Sums of squares for a spin-½ chain with XXX, X and Z terms

Each site n ∈ ℤ has a spin ½, with Pauli matrices Xₙ, Yₙ, Zₙ, and

H = Σₙ [XₙXₙ₊₁Xₙ₊₂ + 0.5 Xₙ − Zₙ].

Bound the ground-state energy per site, e, by writing H as a constant plus squares.

Bounds are rounded outwards (lower ones down, upper ones up), but values after ≈ are rounded to the nearest. Gaps come from the printed numbers.

Term by term, e ≥ −2.5. Anticommuting terms do better: (X₁X₂X₃ − Z₁)² = 2, which leaves 0.5X₁, so e ≥ −√2 − 0.5 ≥ −1.915.

A square A†A has a nonnegative mean, and a Pauli string's lies in [−1, 1]. Write ≃ for equality once summed over translates.
A = 10X₂ − 5X₂Z₃ − 9X₁X₂X₃ has A†A = 206 − 100Z₃ − 180X₁X₃ ≃ 206 − 100Z₁ − 180X₁X₃.
B = 10 + 3X₂ − 5Z₂ + 6X₁X₂X₃ has B†B = 170 + 60X₂ − 100Z₂ + 36X₁X₃ + 120X₁X₂X₃ ≃ 170 + 60X₁ − 100Z₁ + 36X₁X₃ + 120X₁X₂X₃.
The summand of H is then ≃ (1/600) A†A + (1/120) B†B − 44/25, so e ≥ −44/25 ≈ −1.7600.

A better choice:
C = 12 − 3Z₁ − 3Z₂ − 3Z₃ + 10X₁X₂X₃ has C†C = 271 − 72Z₁ − 72Z₂ − 72Z₃ + 18Z₁Z₂ + 18Z₂Z₃ + 18Z₁Z₃ + 240X₁X₂X₃ ≃ 271 − 216Z₁ + 36Z₁Z₂ + 18Z₁Z₃ + 240X₁X₂X₃.
D = 3 − 9iY₁ − 11Z₁ + 3Z₂ + Z₃ has D†D = 221 + 198X₁ − 66Z₁ + 18Z₂ + 6Z₃ − 66Z₁Z₂ + 6Z₂Z₃ − 22Z₁Z₃ ≃ 221 + 198X₁ − 42Z₁ − 60Z₁Z₂ − 22Z₁Z₃.
The summand of H is then ≃ 0.00415 C†C + 0.00249 D†D − 1.67494 + 0.00698 X₁ + 0.00098 Z₁ − 0.01992 Z₁Z₃ + 0.004 X₁X₂X₃, so e ≥ −1.67494 − 0.00698 − 0.00098 − 0.01992 − 0.004 = −1.70682.

A better choice:
E = 10 − 5Z₃ − Z₄ − 4X₃X₄ + 2X₃Z₄ + 2X₁X₂Z₃ + 5X₂X₃X₄ has E†E = 175 − 40X₂ − 4X₃ − 100Z₃ − 20Z₄ − 20X₁X₂ − 80X₃X₄ + 40X₃Z₄ + 10Z₃Z₄ + 40X₁X₂Z₃ + 100X₂X₃X₄ − 4X₁X₂Z₃Z₄ ≃ 175 − 44X₁ − 120Z₁ − 100X₁X₂ + 40X₁Z₂ + 10Z₁Z₂ + 100X₁X₂X₃ + 40X₁X₂Z₃ − 4X₁X₂Z₃Z₄.
F = 10 + 11X₃ − Z₃ − 4Z₄ + 9X₁X₂ − 4X₃Z₄ + 7X₁X₂X₃ − 5X₁X₂Z₃ has F†F = 409 + 378X₃ − 110Z₃ − 168Z₄ + 344X₁X₂ − 168X₃Z₄ + 8Z₃Z₄ + 338X₁X₂X₃ − 118X₁X₂Z₃ − 128X₁X₂Z₄ − 128X₁X₂X₃Z₄ + 40X₁X₂Z₃Z₄ ≃ 409 + 378X₁ − 278Z₁ + 344X₁X₂ − 168X₁Z₂ + 8Z₁Z₂ + 338X₁X₂X₃ − 118X₁X₂Z₃ − 128X₁X₂Z₄ − 128X₁X₂X₃Z₄ + 40X₁X₂Z₃Z₄.
G = 2 − 3Z₃ + 8Z₄ + 5X₁X₂ + 8X₃Z₄ − 3Z₃Z₄ + 6X₁X₂X₃ has G†G = 211 + 188X₃ − 60Z₃ + 50Z₄ + 20X₁X₂ + 32X₃Z₄ − 60Z₃Z₄ + 24X₁X₂X₃ − 30X₁X₂Z₃ + 176X₁X₂Z₄ + 176X₁X₂X₃Z₄ − 30X₁X₂Z₃Z₄ ≃ 211 + 188X₁ − 10Z₁ + 20X₁X₂ + 32X₁Z₂ − 60Z₁Z₂ + 24X₁X₂X₃ − 30X₁X₂Z₃ + 176X₁X₂Z₄ + 176X₁X₂X₃Z₄ − 30X₁X₂Z₃Z₄.
The summand of H is then ≃ 0.00501 E†E + 0.0014 F†F + 0.00102 G†G − 1.66457 − 0.00052 X₁ + 0.0006 Z₁ − 0.001 X₁X₂ + 0.00216 X₁Z₂ − 0.0001 Z₁Z₂ + 0.00132 X₁X₂X₃ − 0.0046 X₁X₂Z₃ − 0.00032 X₁X₂Z₄ − 0.00032 X₁X₂X₃Z₄ − 0.00536 X₁X₂Z₃Z₄, so e ≥ −1.68087, after subtracting the sizes of the leftover strings.

Matrix-product states of bond dimension χ give e ≤ −1.65056 (χ = 2) and −1.650768 (χ = 4 to 32). From its unrounded means, the best has ⟨E†E⟩ = 2.58, ⟨F†F⟩ = 1.9 and ⟨G†G⟩ = 2.0. With their weights these contribute 0.0129 + 0.0027 + 0.0020 = 0.0176 to its excess of about 0.0301 over −1.68087, and the leftover strings the rest. The best product state found has −1.645094, which puts the correlation energy at about 0.005674. Gaps to −1.650768 below are fractions of that.

A semidefinite program finds the best squares built from all strings, of limited length, in a window of sites, with leftover terms of H bounded by their size:

most factors | most sites spanned | window | strings | e ≥ | gap | time
1 | 1 | 4 | 13 | −2.119 | 83× | 0.02 s
1 | 1 | 12 | 37 | −2.119 | 83× | 0.03 s
2 | 2 | 4 | 40 | −1.6538 | 53% | 0.04 s
2 | 2 | 10 | 112 | −1.65114 | 6.6% | 0.4 s
2 | 3 | 6 | 100 | −1.65095 | 3.2% | 0.3 s
3 | 3 | 4 | 112 | −1.65341 | 47% | 0.2 s
3 | 3 | 6 | 208 | −1.65095 | 3.2% | 2 s
2 | 3 | 10 | 184 | −1.650794 | 0.46% | 3 s

So −1.650794 ≤ e ≤ −1.650768. The lower bound comes from the row (2, 3, 10), by a separate certificate that is not printed.

uncertified mean | best row's optimum | trial state
XₙXₙ₊₁Xₙ₊₂ | −0.860 | −0.860
Xₙ | −0.943 | −0.944
Zₙ | 0.319 | 0.319
XₙXₙ₊₁ | 0.900 | 0.900
XₙZₙ₊₁ | −0.284 | −0.284
ZₙZₙ₊₁ | 0.156 | 0.155
XₙXₙ₊₁Zₙ₊₂ | 0.265 | 0.265
XₙXₙ₊₁Zₙ₊₃ | 0.280 | 0.280
XₙXₙ₊₁Xₙ₊₂Zₙ₊₃ | −0.255 | −0.255